Raising a 2-RDM bound without knowing the answer: 7 electrons in 6 orbitals of SiAs at 2.90 Å

SiAs, with its nuclei 2.90 Å apart along z. We keep 7 electrons in 6 localized ROHF/def2-TZVP orbitals of the doublet, and freeze the other 40. Filled in the mean field: 1 = s(As), 2 = σ(Si–As), 3 = π(Si–As). Half filled: 4 = p(As). Empty: 5 = π*(Si–As), 6 = σ*(Si–As).

H = Σ h_pq E_pq + ½ Σ (pq|rs)(E_pq E_rs − δ_qr E_ps), where E_pq = a_p†a_q + b_p†b_q, and a and b annihilate up and down electrons. Our bounds are for this finite model, defined by these rounded integrals, with h_pq = h_qp, (pq|rs) = (qp|rs) = (rs|pq) and all others zero. All energies are in millihartree.
h11 = −2558, h22 = −2086, h33 = −1916, h44 = −2081, h55 = −1627, h66 = −1827, h12 = −166, h16 = 91, h26 = 273, h35 = 268
(11|11) = 458, (11|22) = 279, (11|33) = 310, (11|44) = 378, (11|55) = 232, (11|66) = 305, (22|22) = 375, (22|33) = 279, (22|44) = 275, (22|55) = 274, (22|66) = 323, (33|33) = 285, (33|44) = 280, (33|55) = 252, (33|66) = 269, (44|44) = 366, (44|55) = 221, (44|66) = 278, (55|55) = 295, (55|66) = 264, (66|66) = 313
(12|12) = 26, (13|13) = 50, (14|14) = 76, (15|15) = 27, (16|16) = 48, (23|23) = 22, (24|24) = 16, (25|25) = 10, (26|26) = 87, (34|34) = 14, (35|35) = 80, (36|36) = 13, (45|45) = 7, (46|46) = 14, (56|56) = 14
(11|12) = −5, (11|16) = 20, (11|26) = −98, (11|35) = −103, (22|12) = 33, (22|16) = −42, (22|26) = 7, (22|35) = 4, (33|12) = 16, (33|16) = −17, (33|26) = −30, (33|35) = −39, (44|12) = 14, (44|16) = −9, (44|26) = −69, (44|35) = −70, (55|12) = 9, (55|16) = −20, (55|26) = 30, (55|35) = 34, (66|12) = 16, (66|16) = −21, (66|26) = −11, (66|35) = −11
(12|16) = −34, (12|26) = −7, (12|35) = −1, (13|15) = −37, (13|23) = 12, (13|25) = −1, (13|36) = −7, (13|56) = 5, (14|24) = 12, (14|46) = −8, (15|23) = −8, (15|25) = −1, (15|36) = 3, (15|56) = −4, (16|26) = −6, (16|35) = −10, (23|25) = 4, (23|36) = −5, (23|56) = 15, (24|46) = −11, (25|36) = 9, (25|56) = 6, (26|35) = 66, (34|45) = −9, (36|56) = −1

We want a good lower bound on the energy E of the lowest doublet, and will compare with a trial state only at the end. The variational 2-RDM (two-electron reduced density matrix) lower bound, or bootstrap, is a semidefinite program. Its unknowns are the one- and two-body moments (expectation values), and it minimizes ⟨H⟩ under conditions that the true state meets. The moments that it finds, the minimizer, need not be those of any state. They can be taken real, and averaged over spin rotations and the changes of orbitals' signs that leave H unchanged. For an open shell, averaging over rotations makes the program smaller but the bound weaker. We start with the sum rules ⟨N⟩ = 7, ⟨E_pq N⟩ = 7⟨E_pq⟩ and ⟨S²⟩ = ¾, and with ⟨O†O⟩ ≥ 0 for every O that removes two electrons (the P condition), adds two (Q) or moves one (G). At each step we try further conditions, going on to larger ones, up to a limit, if none gains much. We shortlist them by their results, and from that list keep the cheapest that gains at least half as much as the best.

For orbital 1, say, α1 = a1†a1, β1 = b1†b1, α1′ = 1 − α1, n1 = E11, m1 = 2 − n1, q1 = n1 − 1, S1 is its spin, and z1 and s1 project on zero and single occupation. Numbers are computed in floating point unless they are called proved. Proved bounds are rounded outwards. Unproved energies and gains can be off by 1 in their last digit, as we round them so that they add up. Working uses the printed numbers, an expectation value given without working uses the unrounded moments, and a 0 may be a small number rounded.

Step 1. P, Q and G give −9135.331. We show a few of the moments, rounded, in units of 10⁻⁴.
moment | meaning | minimizer
m3 | holes in π(Si–As) | 3995
n5 | electrons in π*(Si–As) | 3983
n6 | electrons in σ*(Si–As) | 1322
m3n5 | holes in π(Si–As) times electrons in π*(Si–As) | 6390
m2n6 | holes in σ(Si–As) times electrons in σ*(Si–As) | 2031
m3n6 | holes in π(Si–As) times electrons in σ*(Si–As) | 866
S4·S5 | spin correlation of p(As) and π*(Si–As) | −919
S3·S5 | spin correlation of π(Si–As) and π*(Si–As) | −537
S3·S4 | spin correlation of π(Si–As) and p(As) | 447
E53² | a pair from π(Si–As) to π*(Si–As) | −5826
E62E53 | electrons from σ(Si–As) to σ*(Si–As) and from π(Si–As) to π*(Si–As) | −3462
E62² | a pair from σ(Si–As) to σ*(Si–As) | −3282

Erdahl's T1 condition is ⟨O†O + OO†⟩ ≥ 0 for any sum O of products of three annihilators. The three-body terms cancel. T2 is like T1, but for products of a creator followed by two annihilators. The negative eigenvalues of the whole T1 matrix, over spin orbitals, add up to −3062 in those units, with most weight on products of the orbitals 345 (17%), 246 (15%), 236 (13%) and 256 (8%). Those of T2 add up to −14786, led by 3†35 (5%), 3†34 (5%), 6†26 (5%) and 5†26 (5%).

To find the numbered tests, we scan thousands of simple inequalities at the minimizer, and pick a few that it breaks, favouring short ones with a large estimated gain.

(1) The spin of σ*(Si–As) can't pair fully with σ(Si–As) and π*(Si–As) at once. They have spin j ≤ 1, and its product with a spin ½ is at least −(j + 1)/2. So S6·(S2 + S5) ≥ −s6.
⟨s6 + S2·S6 + S5·S6⟩ = 494 + (−333) + (−319) = −158, which is impossible.

(2) The spin of p(As) can couple to σ*(Si–As) only while that holds one electron, and S4·S6 is −¾ in a singlet and ¼ in a triplet. So S4·S6 ≤ ¼ s6.
⟨¼ s6 − S4·S6⟩ = ¼(494) − 251 = −127.5, which is impossible.

T2′ extends T2 by letting each of its two squares add its own single annihilators, on any of the same orbitals, to O. Braces limit O to some orbitals. Three sets in braces give the orbitals for each of O's three factors. Doublet or quartet limits O to that spin.
A condition's cost is its number of Lagrange multipliers: one for an equation or inequality, and r(r + 1)/2 for each spin block with r rows, which makes 2034 for P, Q and G. Its least eigenvalue is that of its matrix at the current minimizer, in the moments' units, with a row for each distinct product of operators. Its gain is the rise in the bound when we add it and solve again.
To search for good orbitals for a type of condition, we estimate the gains of many choices, solve with up to three of the most promising, and list the best. Other candidates may just take the orbitals of a numbered test. In all we solve with 14 conditions, and list 8.
condition | cost | least eigenvalue | gain
(1) alone | 1 | – | 0.269
(2) alone | 1 | – | 0.204
(2) for every choice of orbitals | 30 | – | 0.497
T2′ on {4}†{2}{6} | 37 | −123 | 0.189
T2 on {4,6} | 39 | −96 | 0.086
quartet T2 on {2,5,6} | 45 | −96 | 0.453
(1) for every choice of orbitals | 60 | – | 0.339
T1 on {4}{2,6}{2,3,5,6} | 93 | −233 | 1.988
We keep T1 on {4}{2,6}{2,3,5,6}, and the bound rises to −9133.343.

Step 2. From here on we mostly pick moments that have changed a lot, or that a test below depends on.
moment | meaning | last minimizer | minimizer
n6 | electrons in σ*(Si–As) | 1322 | 1237
q4 | excess electrons in p(As) | 41 | 34
q4n6 | excess electrons in p(As) times electrons in σ*(Si–As) | 47 | 230
S4·S6 | spin correlation of p(As) and σ*(Si–As) | 251 | 91
E62E35 | electrons from σ(Si–As) to σ*(Si–As) and from π*(Si–As) to π(Si–As) | 1567 | 1371

The negative eigenvalues of T1 add up to −2197, led by 256 (14%), 345 (12%), 356 (12%) and 236 (11%). Those of T2 add up to −10737, led by 6†56 (6%), 6†26 (6%), 6†36 (6%) and 3†26 (5%).

(3) An orbital that is empty or doubly occupied acts as a spin ½ (Anderson's pseudospin), which adding a pair flips. W = ¼[(n4 − 1)(n6 − 1) − (E46² + E64²)] is a product of the pseudospins of p(As) and σ*(Si–As). It is ¼ or −¾ if neither is singly occupied, and otherwise 0. So W ≤ ¼(1 − s4).
⟨¼(1 − s4) − W⟩ = ⟨¼ + ¼ q4 − ¼ s4 − ¼ q4n6 + ½ E64²⟩ = 2500 + ¼(34) − ¼(9960) − ¼(230) + ½(−22) = −50, which is impossible.

(4) This tests the spins and occupations of σ(Si–As), π*(Si–As) and σ*(Si–As) with the T2 operators u = b6†a5a6, v = b2†a2a5 and w = b6†a3a6, writing (u,v) for ⟨u†v + vu†⟩.
(u,u) = ⟨α5α6β6′ + α5′α6′β6⟩ = ⟨β6 + α5α6 − α5β6 − α6β6⟩ = 619 + 56 − 301 − 362 = 12
(v,v) = ⟨α2β2′α5 + α2′β2α5′⟩ = ⟨α2′ − α2′β2′ − α2′α5 + β2′α5⟩ = 615 − 326 − 125 + 237 = 401
(w,w) = ⟨α3α6β6′ + α3′α6′β6⟩ = ⟨α6 − α3′α6 + α3′β6 − α6β6⟩ = 619 − 163 + 263 − 362 = 357
(u,v) = ⟨a2†b6†b2a6⟩ = 207
(u,w) = ⟨a5†a3α6 − a5†a3β6⟩ = −6 − 82 = −88
(v,w) = 0
For O = 4u − 2v + w, (O,O) = 16(12) + 4(401) + 357 − 16(207) + 8(−88) − 4(0) = −1863, which is impossible.

We can ask that a few orbitals have a positive reduced density matrix, with only the electron numbers and spins that the other orbitals can complete. Its higher moments are new unknowns, shared with any other condition on those orbitals. A triangle inequality says that the probabilities of an occupation pattern on three spin orbitals and of its opposite have a nonnegative sum. A density matrix has a row for each allowed state. Higher moments are chosen to make the least eigenvalue as large as possible, even where kept conditions share them.
We solve with 15 conditions, and list 10.
condition | cost | least eigenvalue | gain
(4) with any coefficients | 6 | −92 | 0.300
density matrix of {4,6} | 15 | −25 | 0.085
(3) for every choice of orbitals | 30 | – | 0.069
(2) for every choice of orbitals | 30 | – | 0.087
T2 on {4,6} | 39 | −78 | 0.071
quartet T2 on {2,5,6} | 45 | −104 | 0.361
quartet T2 on {1,2,6}†{2,5,6}{4,5,6} | 171 | −106 | 0.426
T2 on {2,6}†{2,6}{3,5} | 172 | −125 | 0.904
T1 on {3,5}{2,3,5}{2,4,6} | 281 | −147 | 1.765
all triangle inequalities | 440 | −77 | 0.158
We keep T2 on {2,6}†{2,6}{3,5}, and the bound rises to −9132.439.

Step 3.
moment | meaning | last minimizer | minimizer
m3 | holes in π(Si–As) | 4112 | 3999
n5 | electrons in π*(Si–As) | 4168 | 4003
S3·S5 | spin correlation of π(Si–As) and π*(Si–As) | −472 | −578
S4·S5 | spin correlation of p(As) and π*(Si–As) | −876 | −710
E53² | a pair from π(Si–As) to π*(Si–As) | −5766 | −5980

The negative eigenvalues of T1 add up to −1604, led by 345 (28%), 356 (13%), 355 (9%) and 235 (9%). Those of T2 add up to −7621, led by 3†35 (10%), 3†34 (9%), 4†35 (6%) and 5†35 (6%).

(5) This tests the amplitude for moving an electron from π(Si–As) to π*(Si–As) with the T2 operators u = a4†a3a5, v = b4†b3a5, w = b4†a3b3 and x = b4†a5b5.
(u,u) = ⟨α3α4′α5 + α3′α4α5′⟩ = ⟨α5 + α3′α4 − α3′α5 − α4α5⟩ = 239
(v,v) = ⟨β3β4′α5 + β3′β4α5′⟩ = ⟨α5 + β3′β4 − β3′α5 − β4α5⟩ = 151
(w,w) = ⟨α3β3β4′ + α3′β3′β4⟩ = ⟨1 − α3′ − β3′ − β4 + α3′β3′ + α3′β4 + β3′β4⟩ = 4366
(x,x) = ⟨β4′α5β5 + β4α5′β5′⟩ = ⟨β4 − β4α5 − β4β5 + α5β5⟩ = 4197
(u,v) = ⟨a3†b4†b3a4⟩ = −332
(u,w) = ⟨a5†b4†b3a4⟩ = 1159
(u,x) = ⟨−a4†b5†b4a3⟩ = −1159
(v,w) = ⟨−a5†a3 + a5†a3β3′ + a5†a3β4⟩ = −684
(v,x) = ⟨b5†b3β4 − b5†b3α5⟩ = 646
(w,x) = ⟨a5†b5†b3a3⟩ = −2990
For O = 6u + 3v − w + x, (O,O) = 36(239) + 9(151) + 4366 + 4197 + 36(−332) − 12(1159) + 12(−1159) − 6(−684) + 6(646) − 2(−2990) = −7282, which is impossible.

(6) X = α5 + β5 − α3′ takes integer values, so X(X − 1) ≥ 0.
⟨½X(X − 1)⟩ = ⟨α3′ − α3′α5 − α3′β5 + α5β5⟩ = 1999 − 1831 − 1446 + 1240 = −38, which is impossible.

We solve with 14 conditions, and list 8.
condition | cost | least eigenvalue | gain
density matrix of {3,5} | 15 | −10 | 0.027
T2 on {4,6} | 39 | −33 | 0.016
quartet T2 on {1,2}†{1,3,4}{2,3,4} | 78 | −6.5 | 0.031
density matrix of {3,4,5} | 104 | −25 | 0.478
(5) for every choice of orbitals | 120 | – | 0.211
T2′ on {2,6}†{3,5}{3,5} | 139 | −119 | 0.388
T1 on {3,5}{2,3,5}{2,4,6} | 281 | −229 | 1.202
quartet T2 on {1,2,3,6} | 300 | −17 | 0.094
We keep T1 on {3,5}{2,3,5}{2,4,6}, and the bound rises to −9131.237.

Step 4.
moment | meaning | last minimizer | minimizer
z2 | σ(Si–As) empty | 266 | 272
S2·S3 | spin correlation of σ(Si–As) and π(Si–As) | −275 | −299
S3·S5 | spin correlation of π(Si–As) and π*(Si–As) | −578 | −414
S4·S5 | spin correlation of p(As) and π*(Si–As) | −710 | −1076
E62E35 | electrons from σ(Si–As) to σ*(Si–As) and from π*(Si–As) to π(Si–As) | 1335 | 1237

The negative eigenvalues of T1 add up to −790, led by 266 (12%), 256 (12%), 226 (10%) and 246 (10%). Those of T2 add up to −3844, led by 3†26 (8%), 5†26 (7%), 2†26 (5%) and 6†26 (5%).

(7) While σ(Si–As) holds one electron, the other orbitals have spin 0 or 1, to make ½ in all. Then S2·S = ½(S² + S2² − (S − S2)²) is ¾ or −¼. So S2·S ≥ −¼ s2.
⟨S2·S⟩ = ⟨¾ s2 + S1·S2 + S2·S3 + S2·S4 + S2·S5 + S2·S6⟩ = ¾(678) + (−18) + (−299) + (−289) + 126 + (−296) = −267.5
⟨¼ s2 + S2·S⟩ = ¼(678) + (−267.5) = −98, which is impossible.

We solve with 15 conditions, and list 7.
condition | cost | least eigenvalue | gain
(7) alone | 1 | – | 0.040
T2 on {1,2} | 39 | −6.8 | 0.018
density matrix of {3,4,5} | 104 | −0.77 | 0.029
quartet T2 on {1,2,5,6} | 300 | −26 | 0.166
quartet T2 on {1,2,3,5}†{1,3,5,6}{2,3,5,6} | 820 | −60 | 0.299
T1 on {1,2,3,5,6} | 875 | −87 | 1.000
T2′ on {1,2,3,6}†{5,6}{3,5,6} | 981 | −70 | 0.288
The last addition has cut the gain of the density matrix of {3,4,5} from 0.478 to 0.029. We keep T1 on {1,2,3,5,6}, and the bound rises to −9130.237.

Step 5.
moment | meaning | last minimizer | minimizer
m1 | holes in s(As) | 101 | 93
q4n6 | excess electrons in p(As) times electrons in σ*(Si–As) | 120 | 36
S1·S4 | spin correlation of s(As) and p(As) | 13 | 16
S2·S4 | spin correlation of σ(Si–As) and p(As) | −289 | −244
E62E35 | electrons from σ(Si–As) to σ*(Si–As) and from π*(Si–As) to π(Si–As) | 1237 | 1194

The negative eigenvalues of T1 add up to −167, led by 246 (21%), 266 (11%), 345 (10%) and 244 (8%). Those of T2 add up to −1430, led by 6†26 (7%), 6†46 (7%), 6†36 (7%) and 2†24 (5%).

(8) The spin of p(As) can couple to s(As) only while that holds one electron. So S1·S4 ≤ ¼ s1.
⟨¼ s1 − S1·S4⟩ = ¼(33) − 16 = −7.75, which is impossible.

The stability condition is ⟨[O†, [H, O]]⟩ ≥ 0 for every combination O of the E_pq, which keeps N and S and so can't lower the energy.
We solve with 20 conditions, and list 12. From a long list like this one we also drop some at random, but never the best of all.
condition | cost | least eigenvalue | gain
density matrix of {1,4} | 15 | −4.0 | 0.022
density matrices of {1,2,4}, {1,2,6}, {1,4,6} and {2,4,6} | 416 | −2.7 | 0.482
T2 on {1,2,6} | 423 | −6.7 | 0.090
stability condition | 666 | – | 0.000
quartet T2 on {1,2,3,5}†{1,3,5,6}{2,3,5,6} | 820 | −6.9 | 0.101
quartet T2 on {1,2,6}†{1,3,4,5,6}{2,3,4,5,6} | 1035 | −10 | 0.143
T1 on {1,4}{1,2,3,5,6}{2,3,4,5,6} | 1411 | −29 | 0.213
density matrices of {1,2,3,6} and {1,2,4,6} | 1692 | −1.1 | 0.838
quartet T2 on {1,2,3,6}†{1,3,4,5,6}{2,3,4,5,6} | 1830 | −11 | 0.194
all of T1 | 2695 | −29 | 0.250
T2′ on {1,2,4,6} | 2928 | −42 | 0.424
T2′ on {1,2,3,5,6}†{1,2,3,6}{1,2,5,6} | 9150 | −76 | 1.145
We keep the density matrices of {1,2,3,6} and {1,2,4,6}, and the bound rises to −9129.399.

Step 6.
moment | meaning | last minimizer | minimizer
m1 | holes in s(As) | 93 | 72
m1n6 | holes in s(As) times electrons in σ*(Si–As) | 146 | 103
S1·S4 | spin correlation of s(As) and p(As) | 16 | 2
E31² | a pair from s(As) to π(Si–As) | 211 | 163
E62E35 | electrons from σ(Si–As) to σ*(Si–As) and from π*(Si–As) to π(Si–As) | 1194 | 1176

The negative eigenvalues of T2 add up to −860, led by 6†46 (8%), 6†26 (7%), 2†24 (6%) and 5†35 (6%).

condition | cost | least eigenvalue | gain
all triangle inequalities | 440 | 8.3 | 0.000
quartet T2 | 4095 | −27 | 0.153
T2 on {1,2,3,5,6} | 9150 | −28 | 0.468
T2′ on {1,2,3,4,5,6}†{2,5,6}{2,3,4,6} | 10263 | −98 | 1.143
We keep T2′ on {1,2,3,4,5,6}†{2,5,6}{2,3,4,6}, and the bound rises to −9128.256.

Step 7.
moment | meaning | last minimizer | minimizer
S2·S4 | spin correlation of σ(Si–As) and p(As) | −261 | −168
S4·S5 | spin correlation of p(As) and π*(Si–As) | −1056 | −1173
S5·S6 | spin correlation of π*(Si–As) and σ*(Si–As) | −336 | −285
E53² | a pair from π(Si–As) to π*(Si–As) | −5331 | −5409
E32E65 | electrons from σ(Si–As) to π(Si–As) and from π*(Si–As) to σ*(Si–As) | −1941 | −1796

The negative eigenvalues of T1 add up to −98, led by 345 (17%), 445 (15%), 335 (13%) and 446 (12%). Those of T2 add up to −197, led by 3†34 (13%), 5†45 (12%), 6†46 (8%) and 2†24 (8%).

We solve with 9 conditions, and list 7.
condition | cost | least eigenvalue | gain
stability condition | 666 | – | 0.000
density matrix of {2,3,4,5} | 846 | −0.80 | 0.175
all of T1 | 2695 | −20 | 0.078
quartet T2 | 4095 | −9.9 | 0.035
T2′ on {1,2,3,4,5}†{3,4,5}{1,3,4,5} | 4120 | −6.3 | 0.001
T2 on {1,2,3,5,6} | 9150 | −5.3 | 0.097
all of T2 | 27531 | −27 | 0.272
We keep the density matrix of {2,3,4,5}, and the bound rises to −9128.081.

We stop here, as the conditions' gains have become small next to their total so far.

How much is still missing? The bound has risen by 7.250, while the sum of T2's negative eigenvalues, in units of 10⁻⁴, has gone from −14786 to −79. But that sum can't see what T2 itself misses, so a small one doesn't mean a small gap. To know, we need an upper bound.
A configuration lists the number of electrons in each orbital. The upper bound comes from a trial state, here the lowest doublet eigenvector, at −9126.580. Its main configurations, with their weights rounded down, are 222100 66.1%, 221110 14.6%, 220120 9.8%, 211111 4.4%, 212101 1.6%, 202102 1.4%. So the gap was 8.751 and is now 1.501, with 83% of it closed.

These seven additions cost 14222. Leaving out each addition in turn would lose 0.000, 0.000, 0.000, 0.121, 0.213, 1.188 and 0.175. So T1 on {3,5}{2,3,5}{2,4,6}, for one, could now be dropped. For comparison, P, Q and G would leave 3.407 with all of T1 at a cost of 2695, or 0.914 with all of T2′ at a cost of 30201.

For the member of the multiplet with Sz = S, which S₊ annihilates, instead of the average over rotations, P, Q and G alone would cost 5772 and leave an energy gap of 4.813.

For the conditions that we kept, the Lagrange multipliers write H as a constant plus terms with nonnegative expectation values (a sum-of-squares certificate, too long to print). Rounding them and the trial state, checking in exact arithmetic and rounding the result outwards proves −9128.082 ≤ E ≤ −9126.580.
Evaluating the certificate in the trial state shows where the remaining gap is, rounded so as to add up: 0.042 in P, 0.091 in Q, 0.508 in G, 0.132 in T1 on {1,2,3,5,6}, 0.051 in the density matrices of {1,2,3,6} and {1,2,4,6}, 0.598 in T2′ on {1,2,3,4,5,6}†{2,5,6}{2,3,4,6} and 0.079 in the density matrix of {2,3,4,5}. The other conditions have under 0.001 each.